Bound states of a network with two attractive vertices and two leads

The wires are CD, DE, EH, GI of length 1; BC, CF of length 2; AB, FG, GH of length 3. Half-infinite leads start at D and H. A continuous ψ has the energy ∫ψ′² + Σαψ(vertex)², with α = −1 at A and E; α = 0 at C, D, H and I; α = 2 at B, F and G. Count the levels λ = −κ² below the continuum, and bound them.

Bounds on λ and κ are rounded outwards (lower ones down, upper ones up), and for the supersolution κ coth κℓ is rounded down and κ/sinh κℓ up. Percentages and factors come from the printed bounds, and are rounded up.

For given vertex values, named after the vertices, the least energy is approached with ψ linear on the wires and nearly constant on the leads:

−2A²/3 + 17B²/6 + 2C² + 2D² + E² + 17F²/6 + 11G²/3 + 4H²/3 + I² − 2AB/3 − BC − 2CD − CF − 2DE − 2EH − 2FG/3 − 2GH/3 − 2GI
= −(2/3)(A + B/2)² + 3(B − C/6)² + (I − G)² + (23/12)(C − 12D/23 − 6F/23)² + (34/23)(D − 23E/34 − 3F/17)² + (11/34)(E − 6F/11 − 34H/11)² + (169/66)(F − 22G/169 − 36H/169)² + (1330/507)(G − 41H/266)² − (515/266)H².

With two negative squares, there are exactly two negative levels.

Cutting every wire at its midpoint lowers all levels, and forcing ψ = 0 at a vertex's neighbours raises the lowest. Either way, each attractive vertex is left at the centre of a star, whose κ solves one equation.

vertex | cut star | pinned star
A | κ[tanh(3κ/2)] = 1, κ ≤ 1.082 | κ[coth(3κ)] = 1, κ ≥ 0.994
E | κ[2 tanh(κ/2)] = 1, κ ≤ 1.044 | unbound: Σ1/ℓ = 2 ≥ 1

So −1.18 ≤ λ₁ ≤ −0.988.

For given vertex values, the least energy plus κ²∫ψ² is a quadratic form. Its matrix Q has the diagonal α + κ×(leads) + Σκ coth κℓ and the off-diagonals −κ/sinh κℓ. At κ = 1, (κ coth κℓ, κ/sinh κℓ) is (1.313, 0.851) for ℓ = 1; (1.037, 0.276) for ℓ = 2; (1.004, 0.100) for ℓ = 3. Rounded down and applied to (50, 2, 1, 1, 2, 1, 1, 1, 1), Q gives

A: 0.004×50 − 0.100×2 = 0
B: 4.041×2 − 0.100×50 − 0.276×1 = 2.806
C: 3.387×1 − 0.276×(2 + 1) − 0.851×1 = 1.708
D: 3.626×1 − 0.851×(1 + 2) = 1.073
E: 1.626×2 − 0.851×(1 + 1) = 1.55
F: 4.041×1 − 0.276×1 − 0.100×1 = 3.665
G: 5.321×1 − 0.100×(1 + 1) − 0.851×1 = 4.27
H: 3.317×1 − 0.851×2 − 0.100×1 = 1.515
I: 1.313×1 − 0.851×1 = 0.462

Such a positive vector with no negative row (a supersolution) makes Q positive semidefinite, so λ₁ ≥ −1. In general Q has one negative pivot for each level below −κ². Take the pivots from A to I.

At κ = 0.998 they are 0.0030, 0.712, 3.28, 3.40, 1.41, 4.01, 5.32, 2.80, 1.18, and at 0.997 the negative one is B's −0.89, so −0.9961 ≤ λ₁ ≤ −0.9940.
At κ = 0.315 they are −0.573, 3.14, 2.09, 1.92, 0.561, 2.84, 3.86, 0.013, 0.293, and at 0.314 the negative ones are A's −0.57 and I's −0.065, so −0.09923 ≤ λ₂ ≤ −0.09859.

Against those upper bounds, κ² of the deepest cut stars overstates the binding energies by at most 18% and a factor of 12, and the supersolution, with κ set just above the numerical ground state's, overstates the first by at most 0.61%.